Error bounds on the electron repulsion of pyrazinium

Pyrazinium, C₄H₅N₂⁺, is the planar ring NH–CH–CH–N–CH–CH, numbered 1 to 6 in that order. The ring atoms lie on a circle in the yz plane, with z pointing from its centre to N1 and numbers increasing from +z towards +y, and outside bonds are radial. Its bonds, and their symmetric copies, are N1–C2 = 1.34, C2–C3 = 1.40, C3–N4 = 1.33, N–H = 1.01 and C–H = 1.09 Å. Ĥ is the Coulomb Hamiltonian of 6 π electrons (36 more are frozen) in 6 orbitals: π₁² π₂² π₃² of Hartree–Fock (RHF) in cc-pVDZ, and the 3 virtual π combinations closest to the STO-3G space. Its rounded integrals define a finite-basis problem, not the continuum one. Energies are in mEh, with totals counted from E(RHF) = −263.053 Eh. The Fock levels are π₁ −824 (48% on N1), π₂ −671 (42% on N4), π₃ −569 (27% each on C2 and C6), π₄ −73 (29% on N4), π₅ −3 (27% each on C3 and C5) and π₆ 200. Percentages are uncertified weights of orbitals on atoms and, below, of vectors in excitations i → a of the RHF determinant (only the largest are listed).

ψ is the lowest of 95 ¹A₁ states (in C₂v), and A is the electron repulsion, Σ1/r_ij over pairs of the 6 active electrons (in Eh). Operators are projected on these states. Atomic orbitals are the valence STO-3G functions, projected on the active orbitals and Löwdin-orthogonalized. Enclose ⟨A⟩ in ψ from the means E, a and standard deviations σ, Δ of Ĥ, A in trial states φ: Ritz vectors in the Hartree–Fock determinant's Krylov spaces. A sharp floor under the second level may be used. Bounds are rounded outwards. Widths are taken from the printed bounds; other table entries, intermediate steps and diagnostics use unrounded values.

As an exception, ratios quoted in the text come from the printed numbers. Bounds on sin θ are rounded up, and the worst-case cos θ down.

On the ¹A₁ states, verified factorizations give A₋ = 3.86 ≤ A ≤ A₊ = 5.68. The determinant's Δ² = 0.268² is 12% π₂ π₃ → π₄ π₅, 9.8% π₁ → π₄ and 9.5% π₃² → π₅², and its σ² = 241² is 15% π₂ π₃ → π₄ π₅, 12% π₃² → π₅² and 12% π₂² → π₄². The second ¹A₁ level (34% π₃ → π₅), rounded down, is β = 276. A verified Cholesky factorization of Ĥ − β plus a rank-one term proves that only ψ lies below it (this step needs the whole matrix, and is not timed below).

Write ψ = φ cos θ + χ sin θ, with χ ⊥ φ. Any admixture of levels above β adds to the spread of φ's energy, so (Temple, Eckart) tan θ ≤ σ/(β − E), which for Krylov 2 is 99.83/(276 + 62.6): at worst, sin θ = 0.2828 and cos θ = 0.9591. If B ⪰ 0 has mean b in φ, Cauchy–Schwarz gives ⟨B⟩ ≥ ⟨ψ|B|φ⟩²/b ≥ (b cos θ − Δ sin θ)²/b for a positive bracket (Weinhold). Here a = 4.217 and Δ = 0.2251. For B = A − 3.86 the bracket is 0.357×0.9591 − 0.2251×0.2828 = 0.279, so ⟨A⟩ ≥ 3.86 + 0.279²/0.357 ≈ 4.07. For B = 5.68 − A the bracket is 1.463×0.9591 − 0.2251×0.2828 = 1.340, so ⟨A⟩ ≤ 5.68 − 1.340²/1.463 ≈ 4.46.

The same steps for each trial state, with the milliseconds taken to find it, give:
φ | dimension | ms | E | σ | a | Δ | sin θ ≤ | lower | upper
RHF | 1 | <0.1 | 0.0 | 241 | 4.323 | 0.268 | 0.658 | 3.92 | 5.16
Krylov 2 | 2 | 0.2 | −62.6 | 99.8 | 4.217 | 0.225 | 0.283 | 4.07 | 4.46
Krylov 4 | 4 | 0.4 | −72.2 | 25.7 | 4.187 | 0.234 | 0.0737 | 4.151 | 4.230
Krylov 6 | 6 | 0.5 | −72.7 | 5.76 | 4.184 | 0.235 | 0.0166 | 4.175 | 4.192
Krylov 8 | 8 | 0.6 | −72.7 | 1.64 | 4.1825 | 0.235 | 0.00471 | 4.1802 | 4.1848
Krylov 12 | 12 | 0.8 | −72.7 | 0.0731 | 4.18238 | 0.235 | 0.000210 | 4.18227 | 4.18248

The RHF value, 4.323335, is first excluded by Krylov 4, and Krylov 12 proves that correlation in this space lowers ⟨A⟩ by 0.14085 to 0.14107 Eh. The width at Krylov 12 is 0.15% of 0.141, the distance from RHF's 4.323 to the uncertified true 4.182.

Diagonalization (uncertified) gives E₀ = −72.75 and ⟨A⟩ = 4.182389, and locates the slack. For some of the trial states, the table compares the bound on sin θ that an exact E₀ would allow with the true value, and then shows what the error χ is made of and how much it changes ⟨A⟩:
φ | E − E₀ | Eckart's √((E − E₀)/(β − E₀)) | true sin θ | χ | unsigned cosine of χ and (A − a)φ | linear term, sin 2θ ⟨χ, Aφ⟩ | ⟨A⟩ − a
Krylov 2 | 10 | 0.18 | 0.12 | 69% doubles | 0.65 | −0.035 | −0.035
Krylov 4 | 0.56 | 0.041 | 0.029 | 53% doubles | 0.37 | −0.0049 | −0.0048
Krylov 6 | 0.037 | 0.011 | 0.0080 | 71% singles | 0.35 | −0.0013 | −0.0013
Krylov 8 | 0.0023 | 0.0026 | 0.0018 | 58% singles | 0.11 | −9.3×10⁻⁵ | −9.2×10⁻⁵

At Krylov 4, the bound on sin θ is 2.5 times the truth: it allows for an error only 349 above E₀, while the root-mean-square excitation is 902.

With Krylov 12's sin θ ≤ 0.000210, other observables are bounded too:
observable | range | RHF | a | Δ | lower | upper
C5–C6 spin correlation, the scalar product of the π spins on the two atoms, averaged over its C₂v images | [−0.75, 0.25] | −0.1628 | −0.23181 | 0.253 | −0.23192 | −0.23170
π population of C5, the number of electrons in its atomic orbital, averaged over its C₂v images | [0, 2] | 0.9319 | 0.92570 | 0.428 | 0.92552 | 0.92589